Freezing one spin at a time: a lower bound for a nine-site piece of the triangular lattice in the attractive Hubbard model

The sites, with one orbital each, lie on a triangular grid:

   1   2
 3       4   5
   6   7   8
     9

The 12 nearest-neighbour bonds are 1–2, 4–5, 6–7–8, 1–3, 2–4, 3–6, 4–7, 4–8, 5–8, 6–9 and 7–9. The Hamiltonian is H = −t Σ hᵢⱼ + Σ εᵢnᵢ + U Σ nᵢ↑nᵢ↓, where hᵢⱼ = Σσ (c†ᵢσ cⱼσ + h.c.) hops along a bond. Here t = 1 and U = −4, so energies are in units of t. The site energy εᵢ is −3 on site 9, and 0 elsewhere.

We bound E₀, the lowest energy of this finite lattice model with six electrons, from below using only 9×9 matrices.

Bounds are rounded outwards (lower ones down, upper ones up), unless marked “about”. Gaps and percentages come from the printed numbers.

The one-electron levels are −3.883, −2.514, −1.520, −0.684, 0.037, 0.657, 1.316, 1.470 and 2.121, so six free electrons close a shell below a gap of 0.836. Minimizing the one-body part and the interaction separately gives about −27.83. From above, the best determinant found gives −22.1163 and a Lanczos vector of spin 0 over 7056 determinants gives E₀ ≤ −22.9945, a correlation energy of 0.8782.

Every multiplet has a state with three electrons of each spin. Write H = H↑ + H↓, where H↑ has the up spins' one-body terms and half of the interaction. The down electrons don't move in H↑ (a Falicov–Kimball model), so its minimum is found by freezing them on three sites, lowering those by 2, and filling the lowest three levels. H↓ has the same minimum. There are 84 patterns, and all were bounded in interval arithmetic in <0.01 s. These are the lowest eight and the highest two. A bond is cut if just one of its ends holds a frozen electron.

frozen on | equivalent patterns | bonds cut | moving electrons there | energy ≥
{1, 4, 9} | 1 | 8 | 2.28 | −11.7978
{3, 4, 9} | 1 | 8 | 2.29 | −11.7961
{1, 8, 9} | 1 | 7 | 2.24 | −11.7160
{3, 8, 9} | 1 | 7 | 2.25 | −11.6832
{2, 8, 9} | 1 | 7 | 2.29 | −11.5811
{1, 5, 9} | 1 | 6 | 2.18 | −11.5300
{2, 4, 9} | 1 | 6 | 2.23 | −11.5279
{1, 7, 9} | 1 | 6 | 2.17 | −11.5095
{5, 6, 7} | 1 | 7 | 1.38 | −9.8160
{5, 7, 8} | 1 | 5 | 1.61 | −9.7911

With {1, 4, 9} frozen, the filled levels are −5.496, −3.603 and −2.698, and the next is −0.980. Before rounding, the filled levels add up to the table's first energy, so E₀ ≥ 2×(−11.7978) = −23.5956. That closes 88% of the distance from −27.83 to the upper bound and leaves 68% of the correlation energy.

Nothing yet makes the frozen and the moving electrons share one density, as the two spins do at Sᶻ = 0 in any multiplet. Adding Σ wᵢ(nᵢ↑ − nᵢ↓) to H↑ and subtracting it from H↓ leaves H unchanged, and keeps the halves mirror images. A moving electron now pays wᵢ and a frozen one −wᵢ. The table gives densities per spin and site for the pattern above, each rounded on its own, and tuned values of w, with w₁ = 0.

site | frozen | moving | trial state | w
1 | 1 | 0.76 | 0.43 | 0
2 | 0 | 0.13 | 0.13 | 0.38
3 | 0 | 0.13 | 0.38 | 0.01
4 | 1 | 0.60 | 0.39 | 0.14
5 | 0 | 0.11 | 0.15 | 0.58
6 | 0 | 0.06 | 0.10 | 0.65
7 | 0 | 0.13 | 0.16 | 0.56
8 | 0 | 0.16 | 0.30 | 0.29
9 | 1 | 0.92 | 0.95 | −0.87

lowest patterns now | bonds cut | filled levels' sum ≥ | Σw over the pattern | energy ≥
{1, 5, 9} | 6 | −11.8350 | −0.29 | −11.5450
{1, 4, 9} | 8 | −12.2744 | −0.73 | −11.5444
{5, 6, 9} | 5 | −11.1840 | 0.36 | −11.5440
{1, 8, 9} | 7 | −12.1223 | −0.58 | −11.5423
{3, 4, 9} | 8 | −12.2623 | −0.72 | −11.5423
{3, 4, 6} | 7 | −10.7418 | 0.8 | −11.5418

So E₀ ≥ 2×(−11.5450) = −23.0900, and the gap shrinks by 84%, to 11% of the correlation energy. For other U and electron numbers N the same steps give:

U | N | a lowest pattern at w = 0 | bonds cut | E₀ ≥ | with tuned w | E₀ ≤ (determinant)
0.5 | 6 | {2, 5, 6} | 7 | −15.558 | −15.220 | −15.186
2 | 6 | {2, 5, 6} | 7 | −14.922 | −13.739 | −13.351
4 | 6 | {2, 5, 6} | 7 | −14.364 | −12.550 | −11.263
8 | 6 | {3, 5, 6} | 5 | −13.830 | −11.548 | −9.150
16 | 6 | {3, 5, 6} | 5 | −13.416 | −10.876 | −8.209
−4 | 2 | {9} | 2 | −10.968 | −10.698 | −10.675
−4 | 4 | {4, 9} | 6 | −18.139 | −17.631 | −17.152
−4 | 8 | {2, 3, 8, 9} | 9 | −28.347 | −28.007 | −26.668
−4 | 10 | {2, 3, 5, 7, 9} | 10 | −32.495 | −32.007 | −30.696
−4 | 12 | {1, 2, 5, 6, 7, 9} | 7 | −35.426 | −35.028 | −33.813